A Delsarte–Yudin test of the axes through the roots of A₉ as a ground state of 1/r² on ℝP⁸

N = 45 undirected axes in ℝ⁹ act as classical particles. Two at an angle θ have the distance r = sin θ. The energy E sums 1/r² over all 990 pairs, and E₀ is its minimum. The candidate is the axes through the roots of A₉, normalized.

Bounds are rounded outwards (lower ones down, upper ones up). Unlike other decimals, differences from a bound (also as percentages) use its printed value.

The Coxeter number is 10, so there are 9 × 10 roots. Each has its negative, 2 × 10 − 4 = 16 roots at 60°, as many at 120°, and the rest at 90°. Opposite points share an axis, so the counts at ± each inner product are added and halved.

With t = cos²θ, a pair has f(t) = 1/(1 − t). The zonal polynomials of ℝP⁸ are P₁ = (9t − 1)/8, P₂ = (143t² − 66t + 3)/80, P₃ = (221t³ − 195t² + 39t − 1)/64, … Decimals are calculated from unrounded values, and then rounded.
t | partners n | f | P₁ | P₂ | P₃
0 | 28 | 1 | −1/8 | 3/80 | −1/64
1/4 | 16 | 4/3 | 5/32 | −73/1280 | 1/4096
So E/N = ½ Σ n f = 74/3. The candidate's structure factors S_k = 1 + Σ n P_k are S₁ = 0, S₂ = 91/80, S₃ = 145/256, so it's a 1-design. Any configuration's S_k are sums of squares, and for h = Σ c_k P_k,
2E/N = 45c₀ − h(1) + Σ n (f − h) + Σ_(k≥1) c_k S_k.
A bound needs h ≤ f and c₁, c₂, … ≥ 0.

Interpolating f at its own 0, 1/4, 1/4 gives Newton coefficients 1, 4/3, 16/9, and h = 1027/891 + (1600/1053) P₁ + (1280/1287) P₂. It proves E₀/N ≥ 24.101, and misses the candidate by (c₂S₂)/2 ≈ 0.566.

With S₁ = 0 the 44 partners have the mean t = 1/11, so Jensen's inequality suggests a tangent there. At t = 1/11, f = 11/10 and f′ = 121/100, so the tangent is h = 253/225 + (242/225) P₁. The slack f − h = (121/100)(t − 1/11)²/(1 − t) is nonnegative on [0, 1). Hence E₀/N ≥ (45c₀ − h(1))/2 = (45 × 253/225 − 11/5)/2, and
24.200 ≤ E₀/N ≤ 24.667.

These bounds differ by 0.467, which is 47% of the 1.00 saved over random positions. Of the slack, 30.0% comes from t = 0 and 70.0% from t = 1/4. The candidate is not a ground state: numerical descent reaches a verified E/N ≤ 24.225, which is below the candidate's E/N by 0.442, or 95% of the gap. So 24.200 ≤ E₀/N ≤ 24.225.